Extinction rate of an epidemic with a latent stage

Each site of an infinite chain is empty (0) or holds a particle (exposed, E, or infectious, I). Strings of adjacent sites change as follows:
I → 0 at rate 1
E → I at rate 1.5
I0 → IE and 0I → EI at rate 0.25 each
E0 → 0E and 0E → E0 at rate 2 each
Bound the gap α above the empty state: the supremum of the rates at which the mean particle number decays exponentially from every finite start.

Bounds are rounded outwards (lower ones down, upper ones up). Percentages come from the printed bounds.

Let [w] count the occurrences of a pattern w, with * for any site, and let a prime denote the expected rate of change. Empty sites can be eliminated, as in [E0] = [E] − [EE] − [EI]. Then
[E]′ = −1.5[E] + 0.5[I] − 0.25[EI] − 0.25[IE] − 0.5[II]
[I]′ = 1.5[E] − [I]
[EE]′ = −7[EE] + 4[E*E] + 0.25[E*I] + 1.75[EEI] − 4[EIE] − 0.25[EII] + 0.25[I*E] + 1.75[IEE] − 0.25[IIE]
[EI]′ = 0.25[I] + 1.5[EE] − 4.75[EI] − 0.25[II] + 2[E*I] − 2[EII] + 0.25[I*I] + 1.75[IEI] − 0.25[III]
[IE]′ = 0.25[I] + 1.5[EE] − 4.75[IE] − 0.25[II] + 2[I*E] + 0.25[I*I] + 1.75[IEI] − 2[IIE] − 0.25[III]
[II]′ = 1.5[EI] + 1.5[IE] − 2[II]

Lower bounds. These equations need not close. It is enough to find a combination F, at least a multiple of the particle number, with F′ ≤ −γF in every finite configuration; then α ≥ γ.
- F = 30[E] + 23[I] has F′ = −10.5[E] − 8[I] − 7.5[EI] − 7.5[IE] − 15[II]. On the configurations E, I, EE, EI, IE, II, −F′/F is 0.35, 0.35, 0.35, 0.49, 0.49, 0.67. In general −F′ − 0.34F = 0.3[E] + 0.18[I] + 7.5[EI] + 7.5[IE] + 15[II] ≥ 0, so α ≥ 0.34.
- F = 20[E] + 14[I] − [EE] − 3[EI] − 3[IE] − 5[II] = 19[E] + 9[I] + [0E] + 3[0I] + 2[I0] has F′ = −9[E] − 5.5[I] − 2[EE] + 1.75[EI] + 1.75[IE] + 1.5[II] − 4[E*E] − 6.25[E*I] − 1.75[EEI] + 4[EIE] + 6.25[EII] − 6.25[I*E] − 1.5[I*I] − 1.75[IEE] − 10.5[IEI] + 6.25[IIE] + 1.5[III]. On the configurations E, I, EE, EI, IE, II, −F′/F is 0.45, 0.39, 0.51, 0.41, 0.41, 0.41. In general −F′ − 0.39F = 0.04[I] + 4.79[EE] + 0.62[EI] + 0.62[IE] + 0.45[II] + 1.2[0E0] + 4[E0E] + 6.25[E0I] + 2.8[EEE] + 6.8[EEI] + 6.25[I0E] + 1.5[I0I] + 6.8[IEE] + 10.8[IEI] ≥ 0, so α ≥ 0.39.

Upper bounds. Ending the process once its particles span more than 2 sites only speeds the decay. The shapes E, I, EE, EI, IE, II then have the generator G = [[−1.5,1.5,0,0,0,0], [0,−1.5,0,0.25,0.25,0], [0,0,−7,1.5,1.5,0], [1,0,0,−4.75,0,1.5], [1,0,0,0,−4.75,1.5], [0,2,0,0,0,−2.5]]. The vector f = (20, 8, 4, 9, 9, 10) has −Gf = (18, 7.5, 1, 7.75, 7.75, 9) ≤ 0.938f, so α ≤ 0.938. Widths 1, 2, 3, 5, 7 with f optimized give 1.50, 0.918, 0.711, 0.548, 0.488 (the last in 2 s).

An F with F′ ≥ −γF likewise gives α ≤ γ. Linear programs over the patterns up to each length, verified in integers, give:
length | α ≥ | α ≤ | seconds
1 | 0.348 | 1.00 | 0.2
2 | 0.413 | 0.630 | 0.2
3 | 0.432 | 0.541 | 0.3
4 | 0.438 | 0.505 | 0.8
5 | 0.441 | 0.482 | 7

So 0.441 ≤ α ≤ 0.482, a width of 8.5% of the upper bound. Counts of single sites reach 72% of the upper bound.